Magnetization steps of spins 1 on an 8-site fragment of the triangular lattice

All 8 sites have spin s = 1. H = Σ J Sᵢ·Sⱼ over 9 bonds:
J = 1 on 1–2, 1–3, 2–3, 3–5, 4–5, 5–6, 6–7, 6–8, 7–8
Bound the lowest energy E(S) of each total spin. With M the total Sᶻ, which M are provably the ground state's in H − hM?

Bounds on E(S) are rounded outwards (lower ones down, upper ones up), and the largest ε is rounded up. Gaps, steps and percentages come from the printed numbers.

The polarized state has E(8) = 9×1 = 9. A magnon Σ uᵢS⁻ᵢ lowers this by ε if εuᵢ = Σⱼ J sⱼ(uᵢ − uⱼ). Here Σⱼ J sⱼ is 2 on {1,2,7,8}, 3 on {3,5,6} and 1 on {4}, which leads to ε(ε − 3)²(ε² − 4ε + 1)(ε³ − 8ε² + 17ε − 8) = 0. The largest ε is the top root of ε³ − 8ε² + 17ε − 8, just under 4.8137. With each spin split into 2s spins 1/2, magnons are bosons whose hard cores and SᶻSᶻ repulsion (J > 0) only raise the energy, so E(8 − k) ≥ 9 − 4.8137k, and ε is the saturation field.

For S = 4, split H − 2M into solvable pieces, whose minima add up to a lower bound. S(A) sums the spins on the sites A, and a ⊗ b → c gives the sizes of two spins and of their sum. M′ is a piece's own M:
  S₄·S₅ − 2M′ is least at 1 ⊗ 1 → 1: −1 − 2×1 = −3
  S₅·S(3,6) is least at 1 ⊗ 2 → 1: −3
  0.5 S(1,2,3)² − 2M′ is least at spin 1: 0.5×2 − 2×1 = −1; likewise S(6,7,8)²
The pieces' fields total 2 on every site. Subtract the squares' s(s+1) terms, 6. The sum is −3 − 3 − 2×1 − 6 = −14, so at M = S, E(S) ≥ −14 + 2S.

A moment bound minimizes ⟨H⟩ requiring only ⟨O†O⟩ ≥ 0 for spin polynomials O of a given degree (at degree 3, scalars and vectors on connected sites), and that S² acts as S(S+1) in the moments used. From degree 2 it also uses two facts about a sector's lowest state: ⟨[H, Sᵢ·Sⱼ×Sₖ]⟩ = 0, and ⟨[O, [H, O]]⟩ ≥ 0 for O = Σ c Sᵢ·Sⱼ. At S = 4 the sizes are 10 (<0.1 s), 109 (<0.1 s) and 231 (0.1 s) moments. Certified bounds on E(S), with the pieces retuned for each S:
S | multiplets | magnons ≥ | pieces ≥ | degree 1 ≥ | degree 2 ≥ | degree 3 ≥ | trial ≤
7 | 7 | 4.186 | 3.666 | −1.433 | 4.091 | 4.186 | 4.187
6 | 28 | −0.628 | −1.000 | −4.597 | 0.122 | 0.280 | 0.296
5 | 76 | −5.442 | −4.000 | −6.982 | −3.017 | −2.844 | −2.807
4 | 154 | −10.255 | −6.000 | −8.667 | −5.433 | −5.309 | −5.287
3 | 238 | −15.069 | −8.000 | −10.001 | −7.025 | −6.810 | −6.619
2 | 280 | −19.883 | −9.000 | −11.001 | −8.223 | −8.070 | −8.013
1 | 232 | −24.696 | −10.000 | −11.667 | −9.027 | −8.910 | −8.849
0 | 91 | −29.510 | −10.000 | −12.001 | −9.283 | −9.249 | −9.247

Relative to the spectrum's width, about 9 + 9.247 = 18.247, the worst gaps to the trial energies are 111% for magnons (at S = 0), 7.6% for pieces (at S = 3), 31% for degree 1 (at S = 7), 2.2% for degree 2 (at S = 3) and 1.0% for degree 3 (at S = 3).

M = S is lowest wherever its trial energy − hS is below the lower bound − hS′ of every other spin S′. That proves these steps below saturation:
  M = 0 between h = 0 and −8.91 + 9.247 = 0.337
  M = 1 between h = −8.849 + 9.249 = 0.4 and −8.07 + 8.849 = 0.779
  M = 2 between h = −8.013 + 8.91 = 0.897 and −6.81 + 8.013 = 1.203
  M = 4 between h = −5.287 + 6.81 = 1.523 and −2.844 + 5.287 = 2.443
  M = 5 between h = −2.807 + 5.309 = 2.502 and 0.28 + 2.807 = 3.087
  M = 6 between h = 0.296 + 2.844 = 3.14 and 4.186 − 0.296 = 3.89
  M = 7 between h = 4.187 − 0.28 = 3.907 and 9 − 4.187 = 4.813
The widest of these, at 1/2 of the full M, spans 19% of the saturation field. The table leaves M = 3 undecided.